The third ²P° level of Fe²³⁺, by projecting the repulsion

Fe²³⁺ has three electrons around a clamped point nucleus of charge Z = 26. In the continuum, H = Σᵢ(pᵢ²/2 − 26/rᵢ) + Σᵢ<ⱼ 1/rᵢⱼ hartree. The sector ²P° has spin 1/2, L = 1 and odd parity, with multiplets at E₁ ≤ E₂ ≤ …. Enclose E₃.

Bounds and ranges are rounded outwards (lower ends down, upper ends up), with the blocks' levels rounded down. The shares kept and each step's gap come from the printed numbers.

Without repulsion the orbitals lie at −338/n², and ²P° begins with 1s²2p at −760.5; 1s²3p at −713.556; 1s²4p at −697.125; 1s²5p at −689.52. So E₃ ≥ −697.125. As Z → ∞ the third level becomes 1s²4p. The hydrogenic Slater integrals of 1s²4p, in units of Z, are F⁰ = 5/8 for 1s²; F⁰ = 120149/1953125, G¹ = 270144/48828125 for 1s4p.

For a projector P on pair functions, Cauchy–Schwarz gives 1/r₁₂ ≥ P(P r₁₂ P)⁻¹P (Bazley). With a single function this replaces ⟨1/r₁₂⟩ by 1/⟨r₁₂⟩. At Z = 26 the three pairs of 1s²4p ²P° are:
pair | number | ⟨1/r₁₂⟩ | ⟨r₁₂⟩ | share kept
1s² ¹S | 1 | F⁰ = 16.25 | 0.08413 | 73%
1s4p ³P° | 3/2 | F⁰ − G¹/3 = 1.551 | 0.8874 | 73%
1s4p ¹P° | 1/2 | F⁰ + G¹/3 = 1.647 | 0.8866 | 68%
Summed over pairs, that keeps 14.1 of a repulsion of 19.4.

Let P cover all pairs from 1s, 2p–4p, so that an electron outside this set feels no repulsion. Lower all omitted orbitals of each l to the first of them, written for instance ≥5p (Fox). This comparison Hamiltonian splits into blocks. The inner block, with all three in the set, has 30 states, starting at −738.246, −697.026 and −682.717. The others have infinitely degenerate levels. Here are the lowest few, one for each symmetry of the core, which is named by its largest component:
1s² ¹S + ≥5p: −664.039 − 338/25 ≥ −677.559
1s2p ³P° + ≥2s: −417.421 − 338/4 ≥ −501.921
No such block undercuts −682.717, so E₃ ≥ −682.717.

Next we add hydrogenic shells or compact orbitals r^(l+j) exp(−52r), j = 0, 1, …, whose one-electron levels are also replaced by lower bounds. Compact (1,1) means one s and one p in all. At each step E₃ lies above the lesser of the two block columns, and below full CI in the same orbitals, all verified in interval arithmetic. Gaps are relative to 19.160, the best CI energy's rise above −697.125, and times leave out the integrals and the other moves.
step | added | states | inner block's third level | lowest other block | CI | gap | seconds | other moves tried, and their gaps
1 | 1s, 2p–4p | 30 | −682.717 | ¹S + ≥5p at −677.559 | −677.482 | 27% | 0.08 | –
2 | compact (1,1) | 80 | −679.676 | ¹S + ≥5p at −674.564 | −677.555 | 11% | 0.04 | 5p: 26%
3 | compact (2,2,1) | 215 | −679.026 | ¹S + ≥5p at −673.988 | −677.640 | 7.2% | 0.1 | 5p: 9.2%
4 | 5p | 324 | −678.872 | ¹S + ≥6p at −669.857 | −677.840 | 5.4% | 0.2 | compact (3,3,2,1): 5.7%; 3d: 7.2%
5 | compact (3,3,2,1) | 750 | −678.629 | ¹S + ≥6p at −669.690 | −677.875 | 3.9% | 0.1 | 6p: 4.9%; 3d: 5.4%
6 | compact (5,4,3,2) | 1662 | −678.485 | ¹S + ≥6p at −669.605 | −677.896 | 3.1% | 0.2 | 6p: 3.5%; 3d: 3.9%
7 | compact (7,6,5,4,3) | 5984 | −678.309 | ¹S + ≥6p at −669.510 | −677.928 | 2.0% | 0.7 | 6p: 2.7%; 3d: 3.1%
8 | 6p | 6723 | −678.280 | ¹S + ≥7p at −667.019 | −677.952 | 1.7% | 0.9 | 3d: 2.0%
9 | 7p | 7536 | −678.267 | ¹S + ≥8p at −665.403 | −677.961 | 1.6% | 0.8 | 3d: 1.7%
10 | 8p | 8429 | −678.260 | ¹S + ≥9p at −664.294 | −677.965 | 1.5% | 1 | 3d: 1.6%
Thus −678.260 ≤ E₃ ≤ −677.965, from step 10.

These diagnostics are uncertified, and use unrounded values. The last CI state's repulsion of 18.9 comes mainly from the pair symmetries below. The fourth column is the share that the projection misses in each step's own CI state. The last is how far the third inner level, whichever state that then is, falls if this symmetry's repulsion is dropped.
symmetry | pairs | repulsion | missed at steps 1–10 | fall
¹S | 1.00 | 15.9 | 26%, 6.6%, 3.4%, 3.4%, 2.4%, 1.9%, 1.3%, 1.3%, 1.3%, 1.3% | 15.9
³P° | 1.50 | 2.20 | 26%, 19%, 12%, 6.3%, 3.6%, 2.2%, 0.97%, 0.71%, 0.61%, 0.56% | 2.18
¹P° | 0.50 | 0.776 | 32%, 21%, 12%, 7.1%, 4.0%, 2.6%, 1.2%, 0.99%, 0.90%, 0.85% | 0.752
In all 0.23 is missed, 92% of it in ¹S pairs, against a last gap of 0.295. Traces aside, the CI state (in brackets, the inner block's) has 2.000 (2.000) s and 1.000 (1.000) p electrons, and in unscreened orbitals it includes 96.0% (96.2%) 1s²4p, 2.4% (2.0%) 1s²5p and 0.94% (0.84%) 1s²3p.

The ²P° continuum starts at the lowest ¹S level of Fe²⁴⁺, which a separate calculation puts in [−659.91, −659.90]. So E₃ is bound by 18.05 to 18.36 hartree (491.1 to 499.7 eV). Step 10's other eigenvalues put E₁ in [−732.851, −732.594] and E₂ in [−692.374, −692.093]. With the inner block's next level in place of its third, the lower bound on E₄ first clears −677.965 at step 1, with −677.559, and reaches −671.750 at step 10, which proves E₄ − E₃ ≥ 6.215.

Beyond first order, Δ = E₃ + (33/32)Z² − 0.74619Z lies in [−0.536, −0.240]. Projection and CI at other charges give:
Si¹¹⁺, Z = 14 (1s, 2p–8p + 25 compact): E₃ in [−192.085, −191.928], Δ in [−0.407, −0.249]
Ar¹⁵⁺, Z = 18 (1s, 2p–8p + 25 compact): E₃ in [−321.145, −320.939], Δ in [−0.452, −0.245]